Proving Temple's hypothesis for ¹A′, ³A′ and ³A″ in BHeH⁶⁺ (isosceles triangle with apex angle 90°, R = 1 bohr)

Two electrons move in the continuum around fixed nuclei: B and H are each a distance R from He, at an angle of 90°, where R = 1. In atomic units Ĥ = h₁ + h₂ + 1/r₁₂, with h = −∇²/2 − 5/r_B − 2/r_He − 1/r_H. Energies omit the nuclear repulsion, 2/1 + 10/1 + 5/1.414 ≈ 15.536. The point group is Cs, with B at (0.40, 0, 0), He at (−0.55, −0.32, 0) and H at (−0.87, 0.63, 0). In each of the sectors ¹A′ (totally symmetric), ³A′ and ³A″ (transforming like z), the levels are E₀ ≤ E₁ ≤ …, with each multiplet counted once. How much repulsion must a bound on E₁ keep for Temple's inequality to bound E₀?

Bounds are rounded outwards (lower ones and ρ down, upper ones up). Gaps and widths come from the printed numbers, and the gaps are rounded up.

For a normalized ψ of K symmetrized correlated Gaussians, λ = ⟨Ĥ⟩ is an upper bound and r = (Ĥ − λ)ψ is the residual. If λ < ρ ≤ E₁, then (Ĥ − E₀)(Ĥ − ρ) ≥ 0, which gives Temple's E₀ ≥ λ − ‖r‖²/(ρ − λ). Even with half its kinetic energy, h is certified to stay above −30. So with T the electrons' kinetic energy and any s > 0, Ĥ + c ≥ (T + s)/2 for c = 60 + s/2. Dividing the product by Ĥ + c discounts the residual's short wavelengths, and gives the weighted bound E₀ ≥ λ − μ(ρ + c)/(ρ − λ) for a certified μ ≥ 2⟨r|(T + s)⁻¹|r⟩. Both norms are rounded up far enough to cover the rounding of λ.

The states of h below −1.48 are counted by the eigenvalues above 1 of its Birman–Schwinger kernel. Expanding that in 1950 Sturmians, with a bound on the rest, shows that eigenvalue number 31 is at most 0.976, so there are only 30: 20×a′ + 10×a″. Gaussian orbitals |i⟩ approximate those, and 5×a′ + 2×a″ more, marked °, allow for correlation. Bounds on their residuals prove h ≥ Σ eᵢ|i⟩⟨i| − 1.48(1 − P), where P projects on all 37. These are the main ones used below, with their radius about the centre of charge, their mean inverse distance from each kind of centre (which shows where they sit) and their e:

orbital | √⟨r²⟩ | ⟨1/r_B⟩ | ⟨1/r_He⟩ | ⟨1/r_H⟩ | e
1a′ | 0.513 | 4.98 | 1.02 | 0.72 | −15.243
2a′ | 0.801 | 1.28 | 2.31 | 1.07 | −7.669
3a′ | 0.993 | 1.27 | 1.00 | 0.99 | −5.717
1a″ | 0.990 | 1.34 | 0.95 | 0.71 | −5.527
4a′ | 1.3 | 1.34 | 0.68 | 0.55 | −4.914
5a′ | 1.3 | 1.05 | 1.07 | 1.06 | −4.040
6a′ | 1.3 | 0.94 | 1.07 | 1.10 | −3.914
2a″ | 1.5 | 0.82 | 0.86 | 0.74 | −3.461
7a′ | 1.8 | 0.72 | 0.87 | 0.59 | −3.339
3a″ | 1.6 | 0.72 | 0.68 | 0.63 | −3.106
9a′ | 2.1 | 0.66 | 0.57 | 0.54 | −2.839
4a″ | 2.1 | 0.67 | 0.55 | 0.46 | −2.775
11a′ | 2.5 | 0.58 | 0.63 | 0.57 | −2.219
7a″ | 2.9 | 0.47 | 0.48 | 0.43 | −1.946
21a′° | 1.4 | 2.55 | 1.67 | 0.79 | −0.998
11a″° | 1.6 | 1.43 | 1.22 | 0.72 | −0.549
24a′° | 1.6 | 1.94 | 1.39 | 0.70 | −0.128

Without repulsion a configuration has its bare energy, the sum of its e. A state with an electron outside P is only known to lie above −15.243 − 1.48 = −16.723, a ceiling on every bound from these orbitals. Bazley's projection restores part of the repulsion: by Cauchy–Schwarz, 1/r₁₂ is at least the operator that is (Q r₁₂ Q)⁻¹ on a set Q of configurations and 0 elsewhere, so that replacement lowers every level. A bound is set either by an eigenvalue of the matrix inside Q or by something left outside. Q starts from the lowest two configurations. Each later step adds the lowest one outside if that holds the bound down, and otherwise the one that gains most at that step. The first few give a certificate: with their bare energies D on a diagonal and a rounded matrix M ≥ Q r₁₂ Q, completing squares in D + M⁻¹ − x leaves as many negative ones as there are eigenvalues below x. That is done with the exact M⁻¹ and shown rounded, without terms under 0.0005, and rounding M and x can leave it a little below the table's row for the same configurations. The conclusions use each table's last row, and not these short certificates. Each table also shows how far below λ the two bounds on E₀ fall with that ρ, rounded up.

¹A′ has 25·26/2 (a′⊗a′) + 12·13/2 (a″⊗a″) = 403 configurations. With K = 128 (6.4 s), λ = −27.5176669, ‖r‖² = 3.63, s = 20, c = 70 and μ = 1.05×10⁻⁵.

added to Q | its bare energy | ρ set by | ρ | ρ − λ | Temple gap | weighted gap
nothing |  | 1a′ 2a′ | −22.912 | 4.6056669 | 0.789 | 0.0001074
(1a′)² | −15.243 − 15.243 = −30.486 | 1a′ 2a′ | −22.912 | 4.6056669 | 0.789 | 0.0001074
1a′ 2a′ | −15.243 − 7.669 = −22.912 | Q's matrix | −21.891 | 5.6266669 | 0.646 | 0.0000898
1a′ 5a′ | −15.243 − 4.040 = −19.283 | Q's matrix | −21.851 | 5.6666669 | 0.641 | 0.0000893
1a′ 21a′° | −15.243 − 0.998 = −16.241 | Q's matrix | −21.836 | 5.6816669 | 0.639 | 0.0000891
1a′ 11a′ | −15.243 − 2.219 = −17.462 | Q's matrix | −21.815 | 5.7026669 | 0.637 | 0.0000888
1a′ 7a′ | −15.243 − 3.339 = −18.582 | Q's matrix | −21.802 | 5.7156669 | 0.636 | 0.0000886
all 403 |  | Q's matrix | −21.731 | 5.7866669 | 0.628 | 0.0000876

Dropping the repulsion already gives ρ > λ. For the first three, with x = −21.853:

rows of M | rows of M⁻¹, to four decimals | diagonal of D + M⁻¹ − x
0.441  −0.091  −0.044 | 2.3282  0.2385  0.1148 | −6.3048
−0.091  1.006  −0.244 | 0.2385  1.0624  0.1928 | 0.0034
−0.044  −0.244  1.399 | 0.1148  0.1928  0.7520 | 3.3220

The quadratic form is about −6.305(v₁ − 0.038v₂ − 0.018v₃)² + 3.324(v₃ + 0.059v₂)² + 0.0007v₂². Outside Q nothing is below 1a′ 3a′ at −20.960, so E₁ ≥ −21.853, against the table's −21.851.

³A′ has 25·24/2 (a′⊗a′) + 12·11/2 (a″⊗a″) = 366 configurations. With K = 256 (26 s), λ = −21.834157, ‖r‖² = 2.34, s = 20, c = 70 and μ = 1.77×10⁻⁵.

added to Q | its bare energy | ρ set by | ρ | ρ − λ | Temple gap | weighted gap
nothing |  | 1a′ 3a′ | −20.960 | 0.874157 | 2.68 | 0.000993
1a′ 2a′ | −15.243 − 7.669 = −22.912 | 1a′ 3a′ | −20.960 | 0.874157 | 2.68 | 0.000993
1a′ 3a′ | −15.243 − 5.717 = −20.960 | 1a′ 4a′ | −20.157 | 1.677157 | 1.40 | 0.000527
1a′ 4a′ | −15.243 − 4.914 = −20.157 | Q's matrix | −20.001 | 1.833157 | 1.28 | 0.000483
1a′ 9a′ | −15.243 − 2.839 = −18.082 | Q's matrix | −19.978 | 1.856157 | 1.27 | 0.000478
1a′ 6a′ | −15.243 − 3.914 = −19.157 | Q's matrix | −19.966 | 1.868157 | 1.26 | 0.000475
1a′ 24a′° | −15.243 − 0.128 = −15.371 | Q's matrix | −19.956 | 1.878157 | 1.25 | 0.000472
all 366 |  | Q's matrix | −19.897 | 1.937157 | 1.21 | 0.000458

Dropping the repulsion already gives ρ > λ. For the first three, with x = −20.003:

rows of M | rows of M⁻¹, to four decimals | diagonal of D + M⁻¹ − x
1.054  −0.024  −0.065 | 0.9526  0.0203  0.0551 | −1.9564
−0.024  1.044  0.030 | 0.0203  0.9590  −0.0247 | 0.0020
−0.065  0.030  1.113 | 0.0551  −0.0247  0.9024 | 0.7484

The quadratic form is about −1.956(v₁ − 0.010v₂ − 0.028v₃)² + 0.750(v₃ − 0.032v₂)² + 0.0015v₂². Outside Q nothing is below 1a′ 5a′ at −19.283, so E₁ ≥ −20.003, against the table's −20.001.

³A″ has 25·12 (a′⊗a″) = 300 configurations. With K = 256 (44 s), λ = −19.61876, ‖r‖² = 4.47, s = 20, c = 70 and μ = 3.68×10⁻⁵.

added to Q | its bare energy | ρ set by | ρ | ρ − λ | Temple gap | weighted gap
nothing |  | 1a′ 2a″ | −18.704 | 0.91476 | 4.89 | 0.00207
1a′ 1a″ | −15.243 − 5.527 = −20.770 | 1a′ 2a″ | −18.704 | 0.91476 | 4.89 | 0.00207
1a′ 2a″ | −15.243 − 3.461 = −18.704 | 1a′ 3a″ | −18.349 | 1.26976 | 3.53 | 0.00150
1a′ 3a″ | −15.243 − 3.106 = −18.349 | Q's matrix | −18.031 | 1.58776 | 2.82 | 0.00121
1a′ 7a″ | −15.243 − 1.946 = −17.189 | 1a′ 4a″ | −18.018 | 1.60076 | 2.80 | 0.00120
1a′ 4a″ | −15.243 − 2.775 = −18.018 | Q's matrix | −18.015 | 1.60376 | 2.79 | 0.00120
1a′ 11a″° | −15.243 − 0.549 = −15.792 | Q's matrix | −17.996 | 1.62276 | 2.76 | 0.00118
all 300 |  | Q's matrix | −17.966 | 1.65276 | 2.71 | 0.00116

Dropping the repulsion already gives ρ > λ. For the first three, with x = −18.032:

rows of M | rows of M⁻¹, to four decimals | diagonal of D + M⁻¹ − x
0.999  −0.171  0.016 | 1.0206  0.1138  −0.0084 | −1.7174
−0.171  1.532  −0.024 | 0.1138  0.6656  0.0088 | −0.0064
0.016  −0.024  1.617 | −0.0084  0.0088  0.6186 | 0.3016

The quadratic form is about −1.717(v₁ − 0.066v₂ + 0.005v₃)² + 0.302(v₃ + 0.027v₂)² + 0.0009v₂². Outside Q nothing is below 1a′ 4a″ at −18.018, so E₁ ≥ −18.032, against the table's −18.031.

Below, E₀ is enclosed by λ and the smallest gap. Separate Ritz calculations bound E₁ from above. The width of E₀'s enclosure is given relative to the ionization energy (the ion's ground energy, from a separate trial function, less this level's upper bound: −15.232 + 27.517 = 12.285 for ¹A′, −15.232 + 21.834 = 6.602 for ³A′, −15.232 + 19.618 = 4.386 for ³A″).

sector | leading configurations of E₀ → E₁ (uncertified) | E₀ | width | E₁ | E₁ − E₀
¹A′ | (1a′)² (98%) → 1a′ 2a′ (98%) | [−27.5177545, −27.5176669] | 0.00071% | [−21.731, −21.657] | [5.786, 5.861]
³A′ | 1a′ 2a′ (99%) → 1a′ 3a′ (97%) | [−21.834615, −21.834157] | 0.0069% | [−19.897, −19.859] | [1.937, 1.976]
³A″ | 1a′ 1a″ (98%) → 1a′ 2a″ (96%) | [−19.61992, −19.61876] | 0.026% | [−17.966, −17.927] | [1.652, 1.693]

The second Ritz value of ψ's Gaussians, −21.622 in ¹A′, −19.714 in ³A′ and −17.915 in ³A″, is above E₁ and would be a false ρ. The lowest triplet is ³A′, as the same methods give ³A″ ≥ −19.61992.